Temple's bound with a proved gap for a 16-site piece of the square lattice in the Hubbard model

The sites, with one orbital each, lie on a square grid:

     1   2   3
 4   5   6   7   8
 9      10      11
12  13  14  15  16

The 19 nearest-neighbour bonds are 1–2–3, 4–5–6–7–8, 12–13–14–15–16, 1–5, 2–6, 3–7, 4–9, 6–10, 8–11, 9–12, 10–14 and 11–16. The Hamiltonian is H = −t Σ hᵢⱼ + U Σ nᵢ↑nᵢ↓, where hᵢⱼ = Σσ (c†ᵢσ cⱼσ + h.c.) hops along a bond. Here t = 1 and U = 6, so energies are in units of t.

With three electrons and total spin 1/2, this finite lattice model has 1,360 multiplets, with energies E₀ ≤ E₁ ≤ …. We bound E₀ from both sides, using only products of the Hamiltonian with vectors.

Bounds are rounded outwards: lower ones (including Temple's ρ) down, and upper ones (the mean energies) up. Differences and percentages come from the printed numbers.

Temple's inequality says that a state with mean energy m and variance σ² gives E₀ ≥ m − σ²/(ρ − m), provided that m < ρ ≤ E₁. It follows from ⟨(H − E₀)(H − ρ)⟩ ≥ 0. A Ritz value for E₁ is an upper bound, so it can't serve as ρ. But the repulsion is positive, so no level Eⱼ falls as U grows, and at U = 0 all are known. The one-electron levels are ±2.6783, ±1.9837, ±1.8019, ±1.4564, ±1.2470, ±0.8650, ±0.4450 and ±0.1494. Listing their occupations from the lowest up, the free doublets begin:

level | occupations | energy
E₀ | 21 | −7.3403
E₁ | 201 | −7.1585
E₂ | 2001 | −6.8130
E₃ | 12 | −6.6457
E₄ | 20001 | −6.6036
E₅–E₆ | 111 | −6.4639

The free E₁ gives ρ = −7.159, but at U = 6 the best trial state has m = −6.881101, which is above it. So start from E₂ ≥ −6.813 and raise U in steps, with the start and the steps planned from the numerical low spectrum up to the final U. Eⱼ ≥ x means that at most j levels lie below x, so finding i of them in a window under x leaves at most j − i below the window, there and at all larger U. Residuals verify each value to 10⁻⁴ (<0.01 s in all, without the planning).

U | known | eigenvalues found below that | conclusion
3.3 | E₂ ≥ −6.813 | −6.8189 | E₁ ≥ −6.819

So ρ = −6.819 is valid at U = 6. The trial states are Lanczos vectors grown from the free ground doublet, which has Σ⟨nᵢ↑nᵢ↓⟩ = 2×0.00805 + 0.03134 + 2×0.00075 + 2×0.01732 + 0.06771 + 2×0.00023 + 0.00667 + 2×0.00032 + 2×0.00110 + 0.00687 = 0.16813, and so m ≈ −7.3403 + 6×0.16813. The tridiagonal matrix begins with −6.33, 3.91, −0.46, −0.51, 1.12 on its diagonal and 2.24, 2.73, 2.82, 3.17 beside it. Lehmann's bound is Temple's for the vector of the same Krylov space that makes it highest. Widths are shares of the 0.550 that m gains in all.

Lanczos steps | m ≥ E₀ | σ² | ρ − m | Temple | width | Lehmann | width
0 | −6.331 | 5.04 | −0.488 | no bound | – | no bound | –
1 | −6.801 | 0.313 | −0.018 | no bound | – | no bound | –
2 | −6.856 | 0.0741 | 0.037 | −8.86 | 364% | −8.54 | 306%
3 | −6.87085 | 0.0295 | 0.05185 | −7.44 | 103% | −7.27 | 73%
4 | −6.8757 | 0.0163 | 0.0567 | −7.17 | 54% | −7.04 | 30%
6 | −6.879 | 0.00352 | 0.060 | −6.938 | 11% | −6.912 | 6.0%
8 | −6.8807 | 0.000875 | 0.0617 | −6.895 | 2.6% | −6.8876 | 1.3%
10 | −6.8810 | 0.000255 | 0.0620 | −6.8852 | 0.76% | −6.8828 | 0.33%
12 | −6.88108 | 0.000077 | 0.06208 | −6.8824 | 0.24% | −6.88163 | 0.10%
15 | −6.881101 | 0.0000054 | 0.062101 | −6.881188 | 0.016% | −6.881149 | 0.0087%

Taking E₀ ≈ −6.881101, after four steps the upper bound is off by 0.0054 and Temple's by 0.29. The inequality allows the admixed states to sit at ρ, 0.0621 above E₀, while their typical excitation energy σ²/(m − E₀) is 0.0163/0.0054 ≈ 3.0. The numerical E₁ ≈ −6.716 in place of ρ would narrow Temple's last bracket by a factor of 2.66. Temple's last bound is −6.881188, and Lehmann's best gives −6.881149 ≤ E₀ ≤ −6.881101. This doublet is nondegenerate, with the next at least 0.062101 higher.